Four estimates tested against bounds for the Bose–Hubbard model on two tetrahedra that share a corner

The bonds ⟨ij⟩ are 1–2, 1–3, 1–4, 2–3, 2–4, 3–4, 4–5, 4–6, 4–7, 5–6, 5–7, 6–7. N bosons have H = −Σ t(bᵢ†bⱼ + bⱼ†bᵢ) + Σ U nᵢ(nᵢ − 1)/2. On which side of the lowest eigenvalue E₀ do the usual estimates from three moments of a state φ fall?
  (a) N = 2; t = 1; U = 6; φ is built from a configuration of lowest energy
  (b) N = 2; t = 1; U = 4; φ is spread over all configurations
  (c) N = 2; t = 1; U = −1; φ is built from a configuration of lowest energy

Bounds are rounded outwards (lower ones down, upper ones up), while estimates and Ritz values are rounded to the nearest. Percentages come from the rounded numbers as printed.

(a) Use the symmetric wavefunction ψ of the N positions, labelled by the sites' occupations. A hop from a site with n bosons then carries a factor n. No off-diagonal element is positive, so by Perron–Frobenius some ground state is nonnegative and has every symmetry. Up to the site permutations (1 5 2 6 3 7) and (1 2), the amplitudes (with their weights) are ψ₁ on 2000000 (6), ψ₂ on 1100000 (12), ψ₃ on 1001000 (12), ψ₄ on 1000100 (18), ψ₅ on 0002000 (1). The weight w counts the configurations that share an amplitude, times N!/Π nᵢ!. H is symmetric for the squared norm Σ wψ², and ⟨H⟩ = Σ wψ(Hψ)/Σ wψ². On the amplitudes, H acts as
  (Hψ)₁ = 6ψ₁ − 4ψ₂ − 2ψ₃
  (Hψ)₂ = −2ψ₁ − 2ψ₂ − 2ψ₃
  (Hψ)₃ = −ψ₁ − 2ψ₂ − 2ψ₃ − 3ψ₄ − ψ₅
  (Hψ)₄ = −2ψ₃ − 4ψ₄
  (Hψ)₅ = −12ψ₃ + 6ψ₅

φ = (0, 1, 0, 0, 0) has Hφ = (−4, −2, −2, 0, 0) and H²φ = (−12, 16, 12, 4, 24). Its means of H, H² and H³ are −24/12, 192/12, −384/12, so its energy is η = −2, with variance σ² = 12 and third central moment κ = 48. In the span of φ and Hφ, the Ritz values are η + y ± √(y² + σ²) with y = κ/(2σ²), here ± √(4 + 12) ≈ −4.000, 4.000, and φ's squared overlap with the lower state is p = [1 + y/√(y² + σ²)]/2 ≈ 0.750.

For any positive ψ, the lowest level is a weighted average of the entry-by-entry ratios Hψ/ψ, as the overlap of ψ with that nonnegative ground state shows. So the least ratio is a lower bound (Barta), while ⟨H⟩ is an upper bound. ψ = (16, 27, 47, 35, 45) gives Hψ = (−106, −180, −314, −234, −294), with ratios of about −6.625, −6.67, −6.68, −6.69, −6.53. The least gives E₀ ≥ −234/35 ≥ −6.6858, and ⟨H⟩ = (−10176 − 58320 − 177096 − 147420 − 13230)/(1536 + 8748 + 26508 + 22050 + 2025) ≤ −6.6742.

Hence −6.6858 ≤ E₀ ≤ −6.6742, a gap of 0.17% of the trial energy's depth below the best unsymmetrized configuration (at 0). Numerically (uncertified) E₀ ≈ −6.6743, so the lower bound has over 99% of the slack.

Set against that enclosure, the estimates from φ (with the Ritz values and p unrounded) are
  Weinstein, η − σ: −5.464, above E₀
  Temple, η − σ²/(β − η) with the upper Ritz value for β: −4.000, above E₀
  Davidson, which multiplies the lower Ritz value's gain on η by 2 − p: −4.500, above E₀
  connected moments, η − σ⁴/κ: −5.000, above E₀
Temple's formula has returned the lower Ritz value, an upper bound: it needs a β that is at most the second level. Weinstein's interval η ± σ always holds some level, but here not the lowest.

(b) Now
  (Hψ)₁ = 4ψ₁ − 4ψ₂ − 2ψ₃
  (Hψ)₂ = −2ψ₁ − 2ψ₂ − 2ψ₃
  (Hψ)₃ = −ψ₁ − 2ψ₂ − 2ψ₃ − 3ψ₄ − ψ₅
  (Hψ)₄ = −2ψ₃ − 4ψ₄
  (Hψ)₅ = −12ψ₃ + 4ψ₅

φ = (1, 1, 1, 1, 1) has Hφ = (−2, −6, −9, −6, −8) and H²φ = (34, 34, 58, 42, 76). Its means of H, H² and H³ are −308/49, 2140/49, −14264/49, so η = −44/7, with σ² = 204/49 and κ = 1752/49. The Ritz values are −237/119 ± √(5329/289 + 204/49) ≈ −6.746, 2.763, and p ≈ 0.952.

ψ = (7, 10, 17, 12, 19) gives Hψ = (−46, −68, −116, −82, −128), with ratios of about −6.57, −6.8, −6.82, −6.83, −6.74. The least gives E₀ ≥ −41/6 ≥ −6.8334, and ⟨H⟩ = (−1932 − 8160 − 23664 − 17712 − 2432)/(294 + 1200 + 3468 + 2592 + 361) ≤ −6.8098.

Hence −6.8334 ≤ E₀ ≤ −6.8098, a gap of 0.35% of the trial energy's depth below the best unsymmetrized configuration (at 0). Numerically E₀ ≈ −6.8102, so the lower bound has 98% of the slack.

Set against that enclosure, the estimates from φ (with the Ritz values and p unrounded) are
  Weinstein: −8.326, below E₀
  Temple: −6.746, above E₀
  Davidson: −6.768, above E₀
  connected moments: −6.770, above E₀

(c) Now
  (Hψ)₁ = −ψ₁ − 4ψ₂ − 2ψ₃
  (Hψ)₂ = −2ψ₁ − 2ψ₂ − 2ψ₃
  (Hψ)₃ = −ψ₁ − 2ψ₂ − 2ψ₃ − 3ψ₄ − ψ₅
  (Hψ)₄ = −2ψ₃ − 4ψ₄
  (Hψ)₅ = −12ψ₃ − ψ₅

φ = (1, 0, 0, 0, 0) has Hφ = (−1, −2, −1, 0, 0) and H²φ = (11, 8, 7, 2, 12). Its means of H, H² and H³ are −6/6, 66/6, −342/6, so η = −1, with σ² = 10 and κ = −26. The Ritz values are −23/10 ± √(169/100 + 10) ≈ −5.719, 1.119, and p ≈ 0.310.

ψ = (18, 16, 26, 15, 48) gives Hψ = (−134, −120, −195, −112, −360), with ratios of about −7.44, −7.5, −7.5, −7.47, −7.5. The least gives E₀ ≥ −15/2 = −7.5, and ⟨H⟩ = (−14472 − 23040 − 60840 − 30240 − 17280)/(1944 + 3072 + 8112 + 4050 + 2304) ≤ −7.4875.

Hence −7.5 ≤ E₀ ≤ −7.4875, a gap of 0.19% of the trial energy's depth below the best unsymmetrized configuration (at −1). Numerically E₀ ≈ −7.4876, so the lower bound has over 99% of the slack.

Set against that enclosure, the estimates from φ (with the Ritz values and p unrounded) are
  Weinstein: −4.162, above E₀
  Temple: −5.719, above E₀
  Davidson: −8.976, below E₀
  connected moments: 2.846, above E₀